Freezing one spin at a time: a lower bound for an acyclic C₁₄H₁₆ dication in the Hubbard model

The neutral parent is C₁₄H₁₆, with the SMILES C=CC=C(C=C(C=C)C=C)C(=C)C=C. Its 14 carbons, numbered in that order, have one π orbital each, and the 13 bonds are 1–2–…–8, 9–10, 11–12, 13–14, 4–11, 6–9 and 11–13. The Hamiltonian is H = −t Σ hᵢⱼ + U Σ nᵢ↑nᵢ↓, where hᵢⱼ = Σσ (c†ᵢσ cⱼσ + h.c.) hops along a bond. Here t = 1 and U = 4, so energies are in units of t.

We bound E₀, the lowest energy of this finite lattice model with 12 π electrons, from below using only 14×14 matrices.

Bounds are rounded outwards (lower ones down, upper ones up), unless marked “about”. Gaps and percentages come from the printed numbers.

The Hückel levels are ±2.216, ±1.854, ±1.492, ±1 (twice), ±0.593 and ±0.275, so 12 free electrons close a shell below a gap of 0.318. Minimizing the one-body part and the interaction separately gives about −16.31. From above, the best determinant found, which breaks spin symmetry with |n↑ − n↓| up to 0.87, gives −7.660 and a matrix-product state of bond dimension 200 gives E₀ ≤ −9.623, a correlation energy of 1.963.

Every multiplet has a state with six electrons of each spin. Write H = H↑ + H↓, where H↑ has the up spins' one-body terms and half of the interaction. The down electrons don't move in H↑ (a Falicov–Kimball model), so its minimum is found by freezing them on six atoms, raising those by 2, and filling the lowest six levels. H↓ has the same minimum. There are 3,003 patterns, in 1,839 symmetry classes, and all were bounded in interval arithmetic in 0.2 s. These are the lowest eight and the highest two. A bond is cut if just one of its ends holds a frozen electron.

frozen on | equivalent patterns | bonds cut | moving electrons there | energy ≥
{1, 3, 5, 8, 10, 14} | 1 | 8 | 0.71 | −5.4711
{1, 3, 8, 10, 12, 14} | 1 | 7 | 0.69 | −5.4639
{1, 3, 6, 8, 10, 12} | 1 | 9 | 0.77 | −5.4638
{1, 3, 8, 10, 12, 13} | 1 | 8 | 0.73 | −5.4592
{1, 3, 4, 8, 10, 12} | 1 | 7 | 0.74 | −5.4498
{1, 5, 6, 8, 10, 14} | 1 | 7 | 0.73 | −5.3959
{1, 3, 5, 8, 10, 12} | 1 | 8 | 0.76 | −5.3922
{1, 3, 5, 11, 12, 14} | 1 | 8 | 0.74 | −5.3873
{3, 4, 5, 6, 7, 8} | 2 | 3 | 1.29 | −4.2877
{1, 2, 3, 4, 5, 6} | 1 | 3 | 1.27 | −4.2279

With {1, 3, 5, 8, 10, 14} frozen, the filled levels are −1.927, −1.667, −0.875, −0.414 (twice) and −0.175, and the next is 0.737. Before rounding, the filled levels add up to the table's first energy, so E₀ ≥ 2×(−5.4711) = −10.9422. That closes 80% of the distance from −16.31 to the upper bound and leaves 67% of the correlation energy.

Nothing yet makes the frozen and the moving electrons share one density, as the two spins do at Sᶻ = 0 in any multiplet. Adding Σ wᵢ(nᵢ↑ − nᵢ↓) to H↑ and subtracting it from H↓ leaves H unchanged, and keeps the halves mirror images. A moving electron now pays wᵢ and a frozen one −wᵢ. The table gives mean densities per spin and atom for the pattern above, each rounded on its own, and tuned values of w, with w₁ = 0.

equivalent atoms | frozen | moving | trial state | w
1 | 1 | 0.11 | 0.40 | 0
2 | 0 | 0.80 | 0.42 | 0.11
3 | 1 | 0.16 | 0.36 | 0.05
4 | 0 | 0.72 | 0.41 | 0.11
5 | 1 | 0.13 | 0.40 | 0.04
6 | 0 | 0.46 | 0.38 | 0.11
7, 9 | 0 | 0.67 | 0.44 | 0.1
8, 10 | 1 | 0.09 | 0.44 | 0.01
11 | 0 | 0.47 | 0.45 | 0.13
12 | 0 | 0.74 | 0.46 | −0.02
13 | 0 | 0.76 | 0.48 | 0.1
14 | 1 | 0.12 | 0.48 | 0.02

lowest patterns now | bonds cut | filled levels' sum ≥ | Σw over the pattern | energy ≥
{1, 3, 7, 11, 12, 14} | 8 | −4.8649 | 0.28 | −5.1449
{1, 5, 7, 8, 9, 13} | 8 | −4.7906 | 0.35 | −5.1406
{1, 5, 7, 8, 9, 11} | 9 | −4.7604 | 0.38 | −5.1404
{3, 5, 7, 8, 9, 11} | 10 | −4.7103 | 0.43 | −5.1403
{1, 3, 5, 7, 8, 9} | 8 | −4.8394 | 0.3 | −5.1394
{1, 7, 9, 11, 12, 14} | 8 | −4.8068 | 0.33 | −5.1368

So E₀ ≥ 2×(−5.1449) = −10.2898, and the gap shrinks by 49%, to 34% of the correlation energy. For other U and electron numbers N the same steps give:

U | N | a lowest pattern at w = 0 | bonds cut | E₀ ≥ | with tuned w | E₀ ≤ (determinant)
−4 | 12 | {2, 5, 7, 9, 11, 14} | 12 | −32.371 | −32.099 | −29.709
0.5 | 12 | {1, 3, 6, 8, 10, 12} | 9 | −15.285 | −15.102 | −14.996
2 | 12 | {1, 3, 6, 8, 10, 12} | 9 | −12.919 | −12.416 | −11.130
8 | 12 | {1, 3, 8, 10, 12, 14} | 7 | −9.214 | −8.353 | −5.256
16 | 12 | {1, 8, 10, 12, 13, 14} | 5 | −8.165 | −7.321 | −4.325
4 | 10 | {1, 8, 10, 12, 14} | 5 | −12.286 | −11.526 | −8.869
4 | 14 | {2, 4, 6, 8, 10, 12, 13} | 13 | −8.724 | −8.724 | −6.046